Extending a lower bound as orbitals are added: 4 electrons in 6 orbitals of the molecule [BeH][Be][BH2] with the three bonds at B in one plane

The molecule BBe₂H₃ (SMILES [BeH][Be][BH2], with its heavy atoms numbered from the left), with the three bonds at B in one plane. Bond lengths in Å: Be2–B 1.78; B–H6 1.19. We keep 4 electrons in 6 localized RHF/6-31G orbitals, and freeze the other 12. Filled in the mean field: 1 = σ(B–H6), 2 = σ(Be2–B). Empty: 3 = σ*(B–H6), 4 = σ*(Be2–B), 5 = sp(Be2), 6 = p(Be2).

Let a_p and b_p remove an up and a down electron from orbital p, and E_pq = a_p†a_q + b_p†b_q. Then H = Σ h_pq E_pq + ½ Σ (pq|rs) (E_pq E_rs − δ_qr E_ps) is defined by these rounded integrals, with h_pq = h_qp and (pq|rs) = (qp|rs) = (rs|pq). Any others are set to zero. That can drop small repulsion integrals, apart from their mean field, which we add to h. With that and the rounding, this H is only a model of the active space. Energies are in millihartree.
h11 = −1806, h22 = −1641, h33 = −1040, h44 = −883, h55 = −876, h66 = −887, h12 = −110, h13 = −67, h14 = 42, h15 = −11, h16 = −52, h23 = −55, h24 = 193, h25 = 54, h26 = 16, h34 = 49, h35 = 2, h36 = 63, h45 = −105, h46 = 27
(11|11) = 615, (11|22) = 330, (11|33) = 585, (11|44) = 323, (11|55) = 190, (11|66) = 210, (22|22) = 535, (22|33) = 358, (22|44) = 461, (22|55) = 321, (22|66) = 334, (33|33) = 599, (33|44) = 348, (33|55) = 199, (33|66) = 219, (44|44) = 432, (44|55) = 317, (44|66) = 329, (55|55) = 419, (55|66) = 348, (66|66) = 385
(12|12) = 13, (13|13) = 142, (14|14) = 13, (16|16) = 7, (23|23) = 21, (24|24) = 92, (25|25) = 25, (26|26) = 24, (34|34) = 17, (45|45) = 24, (46|46) = 33, (56|56) = 27
(11|12) = 15, (11|13) = −56, (11|14) = −9, (11|15) = 11, (11|16) = 44, (11|23) = 31, (11|24) = −76, (11|25) = −16, (11|26) = −8, (11|45) = 8, (11|46) = −13, (22|12) = 10, (22|13) = 69, (22|14) = −20, (22|24) = −49, (22|25) = −23, (22|45) = 10, (33|12) = 10, (33|13) = −54, (33|14) = −9, (33|15) = 10, (33|16) = 40, (33|23) = 24, (33|24) = −88, (33|25) = −18, (33|34) = 9, (33|45) = 9, (33|46) = −8, (44|12) = 7, (44|13) = 65, (44|14) = −14, (44|24) = −44, (44|25) = −16, (44|36) = 8, (55|13) = 23, (55|14) = −12, (55|15) = −6, (55|16) = −12, (55|24) = 50, (55|25) = 17, (55|34) = −8, (66|13) = 25, (66|14) = −12, (66|16) = −14, (66|23) = −6, (66|24) = 46, (66|34) = −7
(12|13) = 8, (12|14) = −10, (12|23) = 14, (12|24) = −7, (12|26) = −7, (12|34) = −11, (12|46) = −10, (13|16) = −6, (13|23) = −6, (13|24) = −28, (13|36) = 14, (14|23) = −10, (14|34) = 12, (16|24) = −14, (23|26) = −8, (23|34) = −14, (23|46) = −11, (24|25) = 12, (24|34) = −6, (25|45) = 19, (26|46) = 26, (26|56) = 9, (46|56) = 10

We have numbered the empty orbitals roughly in order of falling occupation, from a preliminary diagonalization of the whole active space. We begin with orbitals 1 to 4, dropping every term of H that has another, and then bring back the others one at a time. H, E₀, the operators and the sums over orbitals always refer to the orbitals kept so far.

E₀ is the lowest energy of this finite-basis H for 4 electrons with total spin 0. ⟨H⟩ is linear in the moments γ_pq = ⟨E_pq⟩ and Γ(pq|rs) = ⟨E_pq E_rs⟩ − δ_qr γ_ps, the spin-free one- and two-electron reduced density matrices (RDMs). As H is real, we can take the state to be real, with γ_pq = γ_qp and Γ(pq|rs) = Γ(rs|pq) = Γ(qp|sr). Minimizing ⟨H⟩ over all values of the moments that meet a chosen set of necessary conditions is a semidefinite program, and gives a lower bound (the variational 2-RDM method, or bootstrap).

Our operators are the excitations E_pq, the triplet excitations M_pq = √6 b_p†a_q, the singlet pairs S_pq = b_q a_p + b_p a_q, the triplet pairs T_pq = √6 a_q a_p, the hole pairs S† and T†, and c_p = √2 a_p and c†. The square roots only clear fractions. Averaging a state over all directions of its spin leaves γ and Γ unchanged, so we always do so, for trial states too. Then γ and Γ determine the averages of our operators' products. Normal ordering gives
⟨E_pq†E_rs⟩ = δ_pr γ_qs + Γ(qp|rs)
⟨M_pq†M_rs⟩ = 3δ_pr γ_qs − Γ(qp|rs) − 2Γ(qs|rp)
⟨T_pq†T_rs⟩ = Γ(pr|qs) − Γ(ps|qr)

The N-representability conditions that we impose are:
- Sum rules, two for the number of electrons and one for the total spin: Σ γ_pp = 4, Σ_r Γ(pq|rr) = 3γ_pq and Σ_r Γ(pr|rq) = 0.
- Box bounds: 0 ≤ γ_pp ≤ 2, 0 ≤ Γ(pp|qq) ≤ 4, and any other γ is within ±1 and Γ within ±2.
- ⟨A†A⟩ ≥ 0 for each single operator A above.
- The square O†O has ⟨O†O⟩ ≥ 0 for every real combination O of the operators in a chosen basis, so that their moment matrix ⟨A†B⟩ is positive semidefinite. It has a block for each type of operator, and the constant 1 counts as type E. Complete blocks give the P (S, T), Q (S†, T†) and G (E, M) conditions.

This H is small enough to diagonalize, so we do that first. To make a trial state, we take the main kets of the exact lowest state, and optimize and round their amplitudes. This trial state, which we don't normalize, gives an upper bound. In its kets, pq creates the singlet pair a_p†b_q† + a_q†b_p†, and pp creates a_p†b_p†.
ψ = 500|11 22⟩ − 44|22 33⟩ − 33|11 44⟩ + 8|13 24⟩ − 5|11 33⟩ − 4|12 33⟩ + 4|14 23⟩ − 3|22 44⟩ + 3|33 44⟩
Its energy is U ≈ −4470.115, and its correlation energy, counted from its first ket, is 20. The orbitals hold 1.98, 1.99, 0.02 and 0.01 electrons. By the gap we mean U minus the lower bound, and by a gain or loss a rise or fall of the lower bound. We also solve with complete blocks beforehand, and use that bound and E₀ to judge our progress and decide when to stop.

We start with the operators that come nearest to annihilating ψ, those whose ⟨A†A⟩ in ψ is under 0.1 times its average over all states with this number and spin:
Block E: all but the constant, E11, E22, E31, E32, E41 and E42
Block M: all but M31, M32, M41 and M42
Block S: all but S11, S12 and S22
Block S†: all but S33†, S34† and S44†
Block T: all but T12
Block T†: all but T34†
Block c: c3, c4
Block c†: c1†, c2†
The bound is then −5170.

At each step we look for single operators or small groups that would rule out the current minimizer, and shortlist them, mainly by cheap estimates that use ψ. We try each candidate by solving again, and keep the one that raises the bound most per operator. Those that we show or work through are picked afterwards: the winner, and a sample that favours large gains and violations. Choices are made before rounding, and ties or very near ties are broken arbitrarily. Gains, losses and computed bounds follow from the rounded gaps, so a very small gain or loss shows as zero. Moments, matrix entries, weights and other diagnostics are each rounded from unrounded values, so they can disagree in the last digits, or show as zero when small. Numbers are computed in floating point unless they are called proved. Proved bounds are rounded outwards, and the windows between them come from the printed numbers, as do percentages. By the minimizer we mean the optimal moments, taken near their analytic centre if they aren't unique.

In tables, O combines the new operators, and perhaps some already in the basis, so that its square has a negative average at the minimizer.

Steps 1 to 9, showing only what we keep:
step | gap | add | O | ⟨O†O⟩ | in ψ | gain
1 | 700 | E31 | E13 − E23 + E31 | −6.0 | 1.6 | 399
2 | 301 | S22 | S33 + 0.6 S22 | −3.4 | 1.4 | 216
3 | 84.9 | M41 | M14 − 0.6 M41 | −5.1 | 2.1 | 64.7
4 | 20.23 | S33† | S11† + 0.2 S33† | −0.11 | 0.050 | 10.30
5 | 9.93 | M31 | M24 + 0.2 M31 | −0.083 | 0.25 | 2.34
6 | 7.59 | E42 | E13 − E24 + 0.2 E31 − 0.2 E42 | −0.066 | 0.040 | 3.27
7 | 4.32 | S44† | S22† + 0.9 S11† + 0.1 S33† + 0.1 S44† | −0.065 | 0.0038 | 1.55
8 | 2.768 | M42 | M13 − M24 − 0.1 M31 + 0.1 M42 | −0.068 | 0.0046 | 1.222
9 | 1.546 | S11 | S33 + 0.9 S44 + 0.1 S11 + 0.1 S22 | −0.019 | 0.0045 | 0.310

With 9 operators added, the gap is 1.236. We stop here, and accept this gap against the 0.683 that complete blocks would leave. We try removing each operator in turn, and drop 18 that add little. We keep these, with a gap of 1.280:
Block E: all but the constant, E11, E22, E32, E33, E41 and E44
Block M: all but M21, M32, M33, M34 and M43
Block S: all but S12
Block S†: all but S14†, S23† and S34†
Block T†: all but T12† and T34†

The sum-of-squares certificate for the conditions that we chose, rounded to rational numbers and verified in exact arithmetic, proves E₀ ≥ −4471.396.

With the trial state, we have proved −4471.396 ≤ E₀ ≤ −4470.114, a window of 1.282, or 6.4% of ψ's correlation energy. Our earlier diagonalization gave E₀ ≈ −4470.181, so the lower bound is off by 1.215 and the upper by 0.067.

Now bring back orbital 5, sp(Be2). That can lower E₀, so the last lower bound need not hold.

As before, we first diagonalize H, solve with complete blocks, and make a trial state:
ψ = 500|11 22⟩ − 44|22 33⟩ − 34|11 44⟩ − 16|11 55⟩ − 11|11 45⟩ + 8|13 24⟩ + 7|11 25⟩ − 5|11 33⟩ − 4|12 33⟩ + 4|14 23⟩ − 3|22 44⟩ + 3|33 44⟩ − 2|12 44⟩ − 2|12 55⟩ − |12 45⟩
Its energy is U ≈ −4471.669, and its correlation energy, counted from its first ket, is 22. The orbitals hold 1.98, 1.99, 0.02, 0.01 and 0.00 electrons.

With the basis that we have, the bound is −5405.

The dual solution is a certificate: it writes ⟨H⟩ as the bound plus nonnegative terms, such as weighted squares. A term's slack is its value in ψ, so the slacks add up to the gap and show where the bound, or ψ, falls short. In a tight certificate, an operator's square can therefore have a large weight only if the operator nearly annihilates ψ. A certificate's split into squares isn't unique, so squares that we quote in different places can come from different splits.

No operator in the basis acts on the new orbital yet. So for as long as box bounds account for over 30% of the gap, we try whole classes of operators that do, and keep the class that gains most per operator if it closes at least a fifth of the gap. The gap is 933.
Terms with most slack, taking at most one from each block: 156(1 − γ45) has 155; 70(2 + Γ(25|55)) has 140; 38(2 + Γ(25|45)) has 76.
The off-diagonal moments that lower the minimizer's energy most, relative to ψ, are Γ(13|22) = −2 (0.00 in ψ; coefficient 138 in ⟨H⟩, counting every term with this moment), Γ(24|33) = 1.50 (0.00 in ψ; coefficient −176 in ⟨H⟩), γ45 = 1 (0.00 in ψ; coefficient −210 in ⟨H⟩) and Γ(24|55) = −2 (0.00 in ψ; coefficient 100 in ⟨H⟩).
add | gain
E15, E25, E35, E45 | 119
E15, E25, E35, E45, E51, E52, E53, E54, E55 | 857
E51, E52, E53, E54 | 85
M15, M25, M35, M45 | 359
M15, M25, M35, M45, M51, M52, M53, M54, M55 | 924
M51, M52, M53, M54 | 272
S15, S25, S35, S45, S55 | 801
S15†, S25†, S35†, S45†, S55† | 425
T15, T25, T35, T45 | 122
T15†, T25†, T35†, T45† | 51
We keep S15, S25, S35, S45 and S55.

The gap is 131.5.
Slack in each block or other part of the certificate, leaving out any that rounds to zero: box bounds 115, E 4, M 3, S 9, S† 1.
Terms with most slack: 20(2 − Γ(22|45)) has 40; 13(2 + Γ(15|33)) has 25.
Off the diagonal, the energy is lowered most by γ25 = −0.83 (0.03 in ψ; coefficient 108 in ⟨H⟩), Γ(24|52) = −1.99 (0.00 in ψ; coefficient 24 in ⟨H⟩) and Γ(25|33) = 1.33 (0.00 in ψ; coefficient −36 in ⟨H⟩).
add | gain
E15, E25, E35, E45 | 100.7
E15, E25, E35, E45, E51, E52, E53, E54, E55 | 127.1
E51, E52, E53, E54 | 65.8
M15, M25, M35, M45 | 118.4
M15, M25, M35, M45, M51, M52, M53, M54, M55 | 125.7
M51, M52, M53, M54 | 112.2
S15†, S25†, S35†, S45†, S55† | 30.2
T15, T25, T35, T45 | 7.5
T15†, T25†, T35†, T45† | 86.2
We keep M15, M25, M35 and M45.

If a square averages to −v at the minimizer, forcing it up to zero should raise the bound by about kv²/2, where k is its stiffness. A new operator often gains more than that, since it allows other squares too. One extra solve gives the stiffness of every square: 1/k = gᵀ(∇²Φ)⁻¹g, where g is the gradient of that average with respect to the independent moments, and Φ = −μ Σ log det is the interior-point solver's barrier, summed over the blocks and scalar inequalities, at the central path's point with μ = gap/200.

Step 1. The gap is 13.11. We try 49 candidates, and show 9.
Terms with most slack: the square of S45 + 0.77 S55 + 0.45 S33 + 0.22 S15 + … with weight 46 has 2.5; the square of E43 + 0.83 E14 + 0.83 E24 + 0.76 E23 + … with weight 64 has 1.9; the square of M12 + 0.56 M14 + 0.44 M22 − 0.16 M11 + … with weight 39 has 1.7.
(a) The minimizer has Γ(24|55) = −0.103 (0.00 in ψ; coefficient 100 in ⟨H⟩), γ44 = 0.02, γ55 = 0.06, Γ(24|42) = 0.00 and Γ(55|55) = 0.03. For O = E24 + 0.7 E55,
⟨O†O⟩ = [γ44 + Γ(24|42)] + 0.49[γ55 + Γ(55|55)] + 1.4Γ(24|55) = 0.020 + 0.044 − 0.144 = −0.080, against 0.013 in ψ.
Adding E55 would give the enlarged matrix the lowest eigenvalue −0.083, whose eigenvector's square has stiffness 550, which suggests a gain of 1.9. It gains 7.43.
(b) The minimizer has Γ(25|34) = −0.36 (0.00 in ψ; coefficient 0 in ⟨H⟩), γ33 = 0.06, Γ(22|44) = 0.00, Γ(24|35) = 0.37, Γ(33|55) = 0.07 and Γ(35|53) = −0.06. For O = M24 − M53,
⟨O†O⟩ = [3γ44 − 2Γ(22|44) − Γ(24|42)] + [3γ33 − 2Γ(33|55) − Γ(35|53)] + 2[Γ(24|35) + 2Γ(25|34)] = 0.06 + 0.10 − 0.70 = −0.54, against 0.080 in ψ.
Adding M53 would give eigenvalue −0.39 and stiffness 2.2, so we expect 0.17. It gains 0.49. The new minimizer satisfies this square mainly by moving Γ(25|34) from −0.36 to −0.04.
(c) The minimizer has γ22 = 1.93 (1.99 in ψ) and Γ(15|22) = 0.26 (0.00 in ψ; coefficient 0 in ⟨H⟩). For A = M12, B = M22, C = M25 and D = M52,
⟨A†A⟩ = 3γ22 − 2Γ(11|22) − Γ(12|21) = 0.036
⟨A†B⟩ = −3Γ(12|22) = −0.055, ⟨B†B⟩ = 3γ22 − 3Γ(22|22) = 0.15
⟨A†C⟩ = −3Γ(12|52) = −0.009, ⟨B†C⟩ = 3γ25 − 3Γ(22|25) = −0.01, ⟨C†C⟩ = 3γ55 − 2Γ(22|55) − Γ(25|52) = 0.14
⟨A†D⟩ = −Γ(12|25) − 2Γ(15|22) = −0.38, ⟨B†D⟩ = −3Γ(22|25) = −0.43, ⟨C†D⟩ = −3Γ(25|25) = 0.64, ⟨D†D⟩ = 3γ22 − 2Γ(22|55) − Γ(25|52) = 5.74
So O = A + 0.6B − 0.4C + 0.2D has ⟨O†O⟩ = −0.070, against 0.23 in ψ.
Adding M52 would give eigenvalue −0.12 and stiffness 15, so we expect 0.11. It gains 3.65.
Gains from other candidates: E53 → 2.21; M55 → 3.33; S15† → 0.57; S45† → 1.40; T13, T23 and T45 → 1.98; T25 and T45 → 4.96.
We keep E55, which counts the electrons in sp(Be2). The new certificate has E55 in the square of E24 + 0.38 E55 − 0.31 E13 − 0.05 E43 + …, with weight 241, and its cross terms with E55 supply −9.3 of the coefficient −16 of Γ(34|55) in ⟨H⟩.

Step 2. The gap is 5.68. We try 46 candidates, and show 6.
Terms with most slack: the square of S45 + 0.7 S55 + 0.42 S33 + 0.13 S15 + … with weight 65 has 1.6; the square of M12 − 0.94 M11 + 0.46 M44 + 0.34 M14 + … with weight 17 has 0.7; the square of E24 + 0.37 E55 − 0.28 E13 + 0.19 E14 + … with weight 228 has 0.5.
add | lowest eigenvector of the enlarged matrix | eigenvalue −v | eigenvector's square in ψ | k | kv²/2 | gain
M33 | 0.7 M33 + 0.4 M25 + 0.4 M15 + 0.3 M22 + … | −0.022 | 0.0041 | 1100 | 0.27 | 0.73
M52 | 0.7 M25 + 0.6 M24 − 0.3 M12 − 0.09 M52 + … | −0.046 | 0.031 | 34 | 0.04 | 1.35
S15† | 0.6 S22† + 0.6 S11† + 0.5 S15† + 0.09 S12† + … | −0.0086 | 0.0082 | 2100 | 0.08 | 0.18
S45† | S22† + 0.2 S24† + 0.1 S45† + 0.07 S44† + … | −0.023 | 0.014 | 2600 | 0.69 | 0.82
T13, T23 | 0.9 T13 − 0.4 T23 | −0.010 | 0.0060 | 3000 | 0.15 | 0.57
T13, T45 | 0.7 T13 + 0.7 T45 | −0.39 | 0.001 | 0.14 | 0.01 | 0.01
We keep M52, which moves an electron from σ(Be2–B) to sp(Be2) and flips its spin. The new certificate has M52 in the square of M24 + 0.7 M25 − 0.23 M45 − 0.08 M52 + …, with weight 46, and its cross terms with M52 supply 23 of the coefficient 24 of Γ(24|25) in ⟨H⟩.

Step 3. The gap is 4.33. We try 44 candidates.
Slack by part: single operators 0.28, E 1.09, M 1.39, S 1.07, S† 0.20, T† 0.30.
As a check, we then solve for each operator not yet in block E, with these gains: the constant → 0.01; E11 → 0.01; E15 → 0.02; E22 → 0.00; E25 → 0.23; E32 → 0.26; E33 → 0.29; E35 → 0.23; E41 → 0.02; E44 → 0.04; E45 → 0.01; E51 → 0.02; E52 → 0.34; E53 → 0.42; E54 → 0.06.
And for each not yet in block M: M21 → 0.52; M32 → 0.47; M33 → 0.36; M34 → 0.18; M43 → 0.10; M51 → 0.11; M53 → 0.21; M54 → 0.29; M55 → 0.36.
And for each not yet in block S: S12 → 1.05.
And for each not yet in block S†: S14† → 0.10; S15† → 0.16; S23† → 0.10; S25† → 0.22; S34† → 0.02; S35† → 0.01; S45† → 0.18; S55† → 0.20.
And for each not yet in block T†: T12† → 0.02; T15† → 0.00; T25† → 0.05; T34† → 0.00; T35† → 0.00; T45† → 0.00.
The best of these is also the best of our candidates. We keep S12, which takes a singlet pair from σ(B–H6) and σ(Be2–B).

Steps 4 to 10, showing only what we keep:
step | gap | add | O | ⟨O†O⟩ | in ψ | gain
4 | 3.28 | M33 | M33 + 0.7 M15 | −0.021 | 0.0023 | 0.43
5 | 2.853 | E52 | E13 + 0.1 E31 − 0.1 E52 − 0.04 E42 | −0.0084 | 0.021 | 0.362
6 | 2.491 | S45†, S55† | S22† + 0.07 S44† + 0.05 S45† + 0.05 S55† | −0.0091 | 0.0020 | 0.411
7 | 2.080 | M34 | M15 + M34 + 0.9 M25 | −0.059 | 0.037 | 0.117
8 | 1.963 | E35 | E34 − 0.9 E35 − 0.5 E12 | −0.0039 | 0.0040 | 0.065
9 | 1.898 | E53 | E14 + 0.6 E53 | −0.0066 | 0.0061 | 0.083
10 | 1.815 | E25 | E13 + 0.7 E25 + 0.1 E31 | −0.0083 | 0.0020 | 0.053

With 20 operators added, the gap is 1.762. We stop here, and accept this gap against the 0.838 that complete blocks would leave. We try removing each operator in turn, and drop M35 and M41, which add little. The gap is then 1.790.

The sum-of-squares certificate for the conditions that we chose, rounded to rational numbers and verified in exact arithmetic, proves E₀ ≥ −4473.460.

With the trial state, we have proved −4473.460 ≤ E₀ ≤ −4471.668, a window of 1.792, or 8.1% of ψ's correlation energy. Our earlier diagonalization gave E₀ ≈ −4471.782, so the lower bound is off by 1.678 and the upper by 0.114.

Now bring back orbital 6, p(Be2).

As before, we first diagonalize H, solve with complete blocks, and make a trial state:
ψ = 500|11 22⟩ − 44|22 33⟩ − 34|11 44⟩ − 16|11 55⟩ − 12|11 66⟩ − 11|11 45⟩ + 8|11 25⟩ + 8|13 24⟩ − 5|11 33⟩ + 5|16 24⟩ + 5|22 36⟩ + 4|11 36⟩ − 4|12 33⟩ + 4|14 23⟩ − 3|22 44⟩ + 3|33 44⟩ − 2|12 44⟩ − 2|12 55⟩ − 2|22 66⟩ + |12 36⟩ − |12 45⟩ + |33 45⟩ + |33 55⟩
Its energy is U ≈ −4473.093, and its correlation energy, counted from its first ket, is 23. The orbitals hold 1.98, 1.98, 0.02, 0.01, 0.00 and 0.00 electrons, each rounded separately.

With the basis that we have, the bound is −6346.

The gap is 1873.
Terms with most slack: 88(2 + Γ(11|16)) has 176; 80(2 + Γ(16|33)) has 160; 126(1 + γ36) has 126.
Off the diagonal, the energy is lowered most by Γ(11|16) = −2 (0.00 in ψ; coefficient 88 in ⟨H⟩), Γ(24|33) = 0.94 (0.00 in ψ; coefficient −176 in ⟨H⟩), Γ(16|33) = −2 (0.00 in ψ; coefficient 80 in ⟨H⟩) and Γ(13|22) = −1.10 (0.00 in ψ; coefficient 138 in ⟨H⟩).
add | gain
E16, E26, E36, E46, E56 | 538
E16, E26, E36, E46, E56, E61, E62, E63, E64, E65, E66 | 1373
E61, E62, E63, E64, E65 | 454
M16, M26, M36, M46, M56 | 976
M16, M26, M36, M46, M56, M61, M62, M63, M64, M65, M66 | 1847
M61, M62, M63, M64, M65 | 731
S16, S26, S36, S46, S56, S66 | 1320
S16†, S26†, S36†, S46†, S56†, S66† | 813
T16, T26, T36, T46, T56 | 44
T16†, T26†, T36†, T46†, T56† | 84
We keep S16, S26, S36, S46, S56 and S66.

The gap is 553.
Slack by part: box bounds 535, E 2, M 2, S 13, S† 1.
Terms with most slack: 50(2 − Γ(13|36)) has 100; 28(2 + Γ(14|26)) has 55; 22(2 − Γ(16|55)) has 45.
Off the diagonal, the energy is lowered most by Γ(16|33) = −2 (0.00 in ψ; coefficient 80 in ⟨H⟩), Γ(16|42) = 2 (0.00 in ψ; coefficient −28 in ⟨H⟩) and Γ(16|24) = 1.99 (0.04 in ψ; coefficient −28 in ⟨H⟩).
add | gain
E16, E26, E36, E46, E56 | 502
E16, E26, E36, E46, E56, E61, E62, E63, E64, E65, E66 | 546
E61, E62, E63, E64, E65 | 477
M16, M26, M36, M46, M56 | 516
M16, M26, M36, M46, M56, M61, M62, M63, M64, M65, M66 | 539
M61, M62, M63, M64, M65 | 429
S16†, S26†, S36†, S46†, S56†, S66† | 10
T16, T26, T36, T46, T56 | 4
T16†, T26†, T36†, T46†, T56† | 227
We keep M16, M26, M36, M46 and M56.

Steps 1 to 5, showing only what we keep:
step | gap | add | O | ⟨O†O⟩ | in ψ | gain
1 | 37.2 | E61 | E24 − 0.6 E61 | −1.3 | 0.68 | 27.0
2 | 10.22 | E66 | E24 + 0.7 E66 + 0.1 E42 | −0.048 | 0.0065 | 3.57
3 | 6.65 | S66† | S22† + 0.07 S44† + 0.07 S66† + 0.05 S45† + 0.05 S55† | −0.012 | 0.011 | 0.62
4 | 6.03 | S36† | S11† + 0.4 S22† + 0.1 S33† − 0.1 S36† + 0.04 S44† | −0.013 | 0.013 | 0.82
5 | 5.21 | E16 | E16 − E35 | −0.093 | 0.0047 | 0.65

Step 6. The gap is 4.56. We try 32 candidates, and show 9.
Slack by part: single operators 0.31, E 1.05, M 1.29, S 1.15, S† 0.48, T† 0.28.
(a) The minimizer has Γ(25|46) = −0.09 (0.00 in ψ; coefficient 0 in ⟨H⟩), Γ(26|45) = 0.09 (0.00 in ψ; coefficient 0 in ⟨H⟩), Γ(22|44) = 0.00, Γ(24|42) = 0.00, Γ(55|66) = 0.00 and Γ(56|65) = 0.00. For O = T24 + T56,
⟨O†O⟩ = [Γ(22|44) − Γ(24|42)] + [Γ(55|66) − Γ(56|65)] + 2[Γ(25|46) − Γ(26|45)] = 0.00 + 0.00 − 0.36 = −0.36, against 0.001 in ψ.
Adding T24 and T56 would give eigenvalue −0.17 and stiffness 1.3, so we expect 0.02. They gain 0.02.
(b) The minimizer has Γ(24|36) = −0.060 (0.00 in ψ; coefficient 0 in ⟨H⟩), γ33 = 0.02, γ44 = 0.02 and Γ(36|63) = −0.01. For O = E24 + E63,
⟨O†O⟩ = [γ44 + Γ(24|42)] + [γ33 + Γ(36|63)] + 2Γ(24|36) = 0.020 + 0.010 − 0.120 = −0.090, against 0.029 in ψ.
Adding E63 would give eigenvalue −0.073 and stiffness 10, so we expect 0.03. It gains 0.50.
(c) The minimizer has Γ(26|45) = 0.086 (0.00 in ψ; coefficient 0 in ⟨H⟩), γ44 = 0.016, γ55 = 0.009, Γ(22|55) = 0.002, Γ(25|46) = −0.086, Γ(25|52) = 0.002, Γ(44|66) = 0.005 and Γ(46|64) = 0.00. For O = M25 + 0.9 M64,
⟨O†O⟩ = [3γ55 − 2Γ(22|55) − Γ(25|52)] + 0.81[3γ44 − 2Γ(44|66) − Γ(46|64)] − 1.8[Γ(25|46) + 2Γ(26|45)] = 0.021 + 0.031 − 0.155 = −0.103, against 0.036 in ψ.
Adding M64 would give eigenvalue −0.076 and stiffness 6.9, so we expect 0.02. It gains 0.44.
Gains from other candidates: E26 → 0.44; E64 → 0.47; M43 → 0.06; M62 → 0.23; S14†, S16† and S23† → 0.27; T13 and T36 → 0.45.
We keep E63, which moves an electron from σ*(B–H6) to p(Be2). Since E63 takes an electron from the nearly empty σ*(B–H6), it nearly annihilates ψ, and its square averages to only 0.017 there. The new certificate has E63 in the square of E13 + 0.37 E34 − 0.27 E12 − 0.23 E63 + …, with weight 133.

Step 7. The gap is 4.06. We try 31 candidates.
As a check, we then solve for each operator not yet in block E, with these gains: the constant → 0.05; E11 → 0.05; E15 → 0.11; E22 → 0.04; E26 → 0.30; E32 → 0.03; E33 → 0.16; E36 → 0.05; E41 → 0.04; E44 → 0.05; E45 → 0.04; E46 → 0.16; E51 → 0.01; E54 → 0.03; E56 → 0.10; E62 → 0.04; E64 → 0.24; E65 → 0.08.
And for each not yet in block M: M21 → 0.10; M32 → 0.08; M35 → 0.07; M41 → 0.02; M43 → 0.02; M51 → 0.01; M53 → 0.02; M54 → 0.12; M55 → 0.10; M61 → 0.05; M62 → 0.21; M63 → 0.13; M64 → 0.28; M65 → 0.09; M66 → 0.10.
And for each not yet in block T†: T12† → 0.01; T15† → 0.01; T16† → 0.00; T25† → 0.00; T26† → 0.02; T34† → 0.01; T35† → 0.00; T36† → 0.01; T45† → 0.00; T46† → 0.00; T56† → 0.00.
The best of these is also the best of our candidates. We keep E26, which moves an electron from p(Be2) to σ(Be2–B). Since E26 takes an electron from the nearly empty p(Be2), it nearly annihilates ψ, and its square averages to only 0.0015 there. The new certificate has E26 in the square of E26 + 0.88 E34 + 0.72 E14 − 0.37 E23 + …, with weight 11, and its cross terms with E26 supply −7.8 of the coefficient −16 of Γ(23|62) in ⟨H⟩.

Step 8. The gap is 3.76. We try 31 candidates, and show 10.
Terms with most slack: the square of E24 + 0.34 E55 + 0.28 E66 + 0.15 E34 + … with weight 248 has 0.5; the square of S22† + 0.44 S11† + 0.08 S12† + 0.07 S44† + … with weight 74 has 0.42; the square of S13 + 0.33 S34 − 0.27 S23 − 0.25 S33 + … with weight 137 has 0.32.
add | eigenvector | −v | in ψ | k | kv²/2 | gain
E32 | 0.6 E26 + 0.5 E35 + 0.4 E14 − 0.04 E32 + … | −0.0034 | 0.0048 | 10000 | 0.06 | 0.08
E33 | 0.7 E24 + 0.3 E55 + 0.3 E66 − 0.3 E33 + … | −0.0030 | 0.0045 | 13000 | 0.06 | 0.18
E62 | 0.7 E26 + 0.5 E14 − 0.3 E23 + 0.06 E62 + … | −0.0058 | 0.0044 | 7400 | 0.12 | 0.17
E64 | 0.7 E64 + 0.6 E25 − 0.3 E53 − 0.2 E23 + … | −0.026 | 0.0073 | 6.6 | <0.01 | 0.09
M62 | 0.8 M26 − 0.4 M14 − 0.2 M23 − 0.04 M62 + … | −0.0080 | 0.0051 | 2000 | 0.06 | 0.12
M66 | 0.7 M66 + 0.5 M25 − 0.3 M45 − 0.3 M36 + … | −0.0055 | 0.0026 | 2200 | 0.03 | 0.11
S16† | 0.7 S11† − 0.6 S13† + 0.3 S16† + 0.3 S22† + … | −0.0022 | 0.0022 | 16000 | 0.04 | 0.11
S34† | 0.7 S22† + 0.6 S11† + 0.4 S12† − 0.04 S34† + … | −0.0019 | 0.0049 | 13000 | 0.02 | 0.05
T13, T16 | 0.8 T13 + 0.6 T16 | −0.0078 | 0.00093 | 4500 | 0.14 | 0.26
T24, T56 | 0.7 T24 + 0.7 T56 | −0.055 | 0.0004 | 1.1 | <0.01 | 0.00
We keep E33, which counts the electrons in σ*(B–H6).

Steps 9 to 13, showing only what we keep:
step | gap | add | O | ⟨O†O⟩ | in ψ | gain
9 | 3.58 | E62 | E14 + 0.9 E26 + 0.4 E34 + 0.07 E62 | −0.0063 | 0.0055 | 0.15
10 | 3.43 | T13, T16 | T13 + 0.8 T16 | −0.012 | 0.0015 | 0.23
11 | 3.20 | M55 | M33 + 0.9 M55 + 0.8 M44 − 0.5 M25 | −0.0049 | 0.0039 | 0.13
12 | 3.07 | S16† | S11† − 0.8 S13† + 0.3 S16† + 0.1 S33† − 0.03 S36† | −0.0010 | 0.0027 | 0.09
13 | 2.983 | E36 | E36 + 0.7 E25 + 0.5 E16 − 0.4 E55 + 0.2 E33 + 0.03 E52 | −0.0039 | 0.0035 | 0.077

With 25 operators added, the gap is 2.906. We stop here to keep the program small. We try removing each operator in turn, and drop M46, M56 and S24†, which add little. The gap is then 2.957.

The sum-of-squares certificate for the conditions that we chose, rounded to rational numbers and verified in exact arithmetic, proves E₀ ≥ −4476.051. These are some of its main squares:
weight | operator | slack
278 | E24 + 0.28 E66 + 0.25 E55 − 0.16 E13 + … | 0.29
192 | E13 + 0.36 E16 − 0.12 E35 + 0.11 E34 + … | 0.14
119 | S33 + 0.21 S34 − 0.12 S16 + 0.11 S44 + … | 0.07
108 | S11† − 0.49 S13† + 0.15 S16† + 0.1 S33† + … | 0.12
66 | S22† + 0.17 S13† + 0.14 S12† + 0.07 S44† + … | 0.15
To see why S11† and S33† go together, note that S11†|22 33⟩ = S33†|11 22⟩. These kets have amplitudes −44 and 500 in ψ, so they cancel in S11† + 0.088 S33†. Its square averages to 0.0010 in ψ, against 0.032 for S11† alone.
Note that S22†|11 44⟩ = S44†|11 22⟩. These kets have amplitudes −34 and 500 in ψ, so they cancel in S22† + 0.068 S44†. Its square averages to 0.011 in ψ, against 0.029 for S22† alone.

With the trial state, we have proved −4476.051 ≤ E₀ ≤ −4473.093, a window of 2.958, or 13% of ψ's correlation energy. Our earlier diagonalization gave E₀ ≈ −4473.255, so the lower bound is off by 2.796 and the upper by 0.162.

Here is a summary, with the gaps that complete blocks would leave, alone and with the T1 and T2 conditions (⟨O†O + OO†⟩ ≥ 0 for every cubic O):
orbitals | operators kept | gap | with P, Q and G | with T1 and T2 too
4 | 41 | 1.280 | 0.683 | 0.067
5 | 59 | 1.790 | 0.838 | 0.114
6 | 81 | 2.957 | 1.131 | 0.165